The order of the low levels of H₆⁴⁺ (regular hexagon, R = 1.25 bohr)

Two electrons move in the continuum around fixed nuclei: H(1), H(2), H(3), H(4), H(5) and H(6) go round a regular hexagon of side R, where R = 1.25. In atomic units Ĥ = h₁ + h₂ + 1/r₁₂, with h = −∇²/2 − 1/r_H(1) − 1/r_H(2) − 1/r_H(3) − 1/r_H(4) − 1/r_H(5) − 1/r_H(6). Energies omit the nuclear repulsion, 6·1/1.25 + 6·1/2.165 + 3·1/2.5 ≈ 8.771. The point group is D6h, with H(1) at (1.25, 0, 0) and the others placed by symmetry. Levels are numbered 1¹A₁g, 2¹A₁g, … in each sector. How much of their order can be proved?

Bounds are rounded outwards (lower ones down, upper ones up). Gaps come from the printed numbers.

The states of h below −0.87 are counted by the eigenvalues above 1 of its Birman–Schwinger kernel. Expanding that in 1224 Sturmians, with a bound on the rest, shows that eigenvalue number 29 is at most 0.983, so there are only 28: 5×a₁g + 4×e₁u + 3×a₂u + 2×e₂g + 2×e₁g + b₁u + b₂u + e₂u. Gaussian orbitals |i⟩ approximate those, and b₁u + b₂u + 2×a₁g + e₂g + e₁g + e₁u more allow for correlation. Bounds on their residuals prove h ≥ Σ eᵢ|i⟩⟨i| − 0.87(1 − P), where P projects on all 38. These are the main ones used below, with their radius about the centre of charge and their e:

orbital | √⟨r²⟩ | e
1a₁g | 1.26 | −3.851
1e₁u | 1.54 | −3.098
1a₂u | 1.80 | −2.300
1e₂g | 1.92 | −2.148
2a₁g | 2.3 | −1.938
1e₁g | 2.4 | −1.655
3a₁g | 2.4 | −1.630
2e₁u | 3.1 | −1.499

Without repulsion a configuration has its bare energy, the sum of its e. A state with an electron outside P is only known to lie above −3.851 − 0.87 = −4.721, a ceiling on every bound from these orbitals. Bazley's projection restores part of the repulsion: by Cauchy–Schwarz, 1/r₁₂ is at least the operator that is (Q r₁₂ Q)⁻¹ on a set Q of configurations and 0 elsewhere, so that replacement lowers every level. Here Q holds all 1444 products, and the true Ĥ in the same space gives upper bounds (38 s). Each gap is relative to the level's distance below the one-electron ion at −3.849.

level | leading configuration (uncertified) | its bare energy | lower | upper | gap
1¹A₁g | (1a₁g)² 96% | −3.851 − 3.851 = −7.702 | −7.017 | −6.992 | 0.80%
1³E₁u | 1a₁g 1e₁u 99% | −3.851 − 3.098 = −6.949 | −6.454 | −6.445 | 0.35%
1¹E₁u | 1a₁g 1e₁u 96% | −3.851 − 3.098 = −6.949 | −6.200 | −6.159 | 1.8%
1¹E₂g | (1e₁u)² 71% | −3.098 − 3.098 = −6.196 | −5.713 | −5.705 | 0.43%
1³A₂g | (1e₁u)² 99% | −3.098 − 3.098 = −6.196 | −5.672 | −5.661 | 0.61%
1³A₂u | 1a₁g 1a₂u 98% | −3.851 − 2.300 = −6.151 | −5.665 | −5.647 | 1.0%
1¹A₂u | 1a₁g 1a₂u 95% | −3.851 − 2.300 = −6.151 | −5.580 | −5.539 | 2.4%
2¹A₁g | (1e₁u)² 91% | −3.098 − 3.098 = −6.196 | −5.537 | −5.492 | 2.7%
1³E₂g | 1a₁g 1e₂g 98% | −3.851 − 2.148 = −5.999 | −5.501 | −5.486 | 0.92%
1³A₁g | 1a₁g 2a₁g 96% | −3.851 − 1.938 = −5.789 | −5.354 | −5.345 | 0.60%
2¹E₂g | 1a₁g 1e₂g 67% | −3.851 − 2.148 = −5.999 | −5.336 | −5.279 | 4.0%
3¹A₁g | 1a₁g 2a₁g 87% | −3.851 − 1.938 = −5.789 | −5.275 | −5.250 | 1.8%
1¹E₁g | 1a₁g 1e₁g 80% | −3.851 − 1.655 = −5.506 | −5.106 | −5.092 | 1.1%
1³E₁g | 1a₁g 1e₁g 93% | −3.851 − 1.655 = −5.506 | −5.092 | −5.075 | 1.4%
2³A₁g | 1a₁g 3a₁g 95% | −3.851 − 1.630 = −5.481 | −5.069 | −5.052 | 1.4%
4¹A₁g | 1a₁g 3a₁g 89% | −3.851 − 1.630 = −5.481 | −5.050 | −5.025 | 2.1%
2³E₁u | 1a₁g 2e₁u 96% | −3.851 − 1.499 = −5.350 | −5.001 | −4.993 | 0.70%
2¹E₁u | 1a₁g 2e₁u 90% | −3.851 − 1.499 = −5.350 | −4.987 | −4.975 | 1.1%
2³E₁g | 1e₁u 1a₂u 94% | −3.098 − 2.300 = −5.398 | −4.912 | −4.895 | 1.6%
1³B₁u | 1e₁u 1e₂g 73% | −3.098 − 2.148 = −5.246 | −4.891 | −4.882 | 0.87%
1³B₂u | 1e₁u 1e₂g 91% | −3.098 − 2.148 = −5.246 | −4.869 | −4.862 | 0.69%

The same calculation puts every other level at −4.860 or above, so exactly 5·1 + 5·2 + 6·3 + 5·6 = 63 states lie lower, counting each level's spin and spatial degeneracy. The proved order is 1¹A₁g < 1³E₁u < 1¹E₁u < 1¹E₂g < {1³A₂g, 1³A₂u} < 1¹A₂u < {2¹A₁g, 1³E₂g} < 1³A₁g < 2¹E₂g < 3¹A₁g < {1¹E₁g, 1³E₁g} < 2³A₁g < 4¹A₁g < 2³E₁u < 2¹E₁u < 2³E₁g < 1³B₁u < 1³B₂u, with overlapping enclosures in braces. Repulsion puts 1³A₁g below 2¹E₂g, although 1a₁g 2a₁g starts 0.210 above 1a₁g 1e₂g.

Separate Temple–Lehmann bounds with correlated Gaussians, listed only where they beat Bazley's and at least halve the gap, narrow 1¹A₁g to [−6.9955222, −6.9954917], 1³E₁u to [−6.446444, −6.446317], 1¹E₁u to [−6.164629, −6.164346], 2¹A₁g to [−5.5046, −5.4980] and 3¹A₁g to [−5.2612, −5.2545].

Where one configuration makes up at least half of both a triplet and a singlet of the same symmetry, the best of these enclosures test Hund's rule. The means are those of the pure configuration in each spin:

configuration | levels | ⟨r₁₂⟩ | ⟨1/r₁₂⟩ | singlet − triplet | lower level
1a₁g 1e₁u | 1³E₁u, 1¹E₁u | 2.19, 1.50 | 0.515, 0.868 | [0.281688, 0.282098] | triplet
1a₁g 1a₂u | 1³A₂u, 1¹A₂u | 2.20, 1.90 | 0.522, 0.668 | [0.067, 0.126] | triplet
1a₁g 1e₂g | 1³E₂g, 2¹E₂g | 2.17, 2.09 | 0.531, 0.653 | [0.150, 0.222] | triplet
1a₁g 2a₁g | 1³A₁g, 3¹A₁g | 2.48, 2.38 | 0.472, 0.608 | [0.0838, 0.0995] | triplet
1a₁g 1e₁g | 1³E₁g, 1¹E₁g | 2.53, 2.50 | 0.458, 0.498 | [−0.031, 0.000] | undecided
1a₁g 3a₁g | 2³A₁g, 4¹A₁g | 2.60, 2.58 | 0.444, 0.478 | [0.002, 0.044] | triplet
1a₁g 2e₁u | 2³E₁u, 2¹E₁u | 3.14, 3.12 | 0.376, 0.421 | [0.006, 0.026] | triplet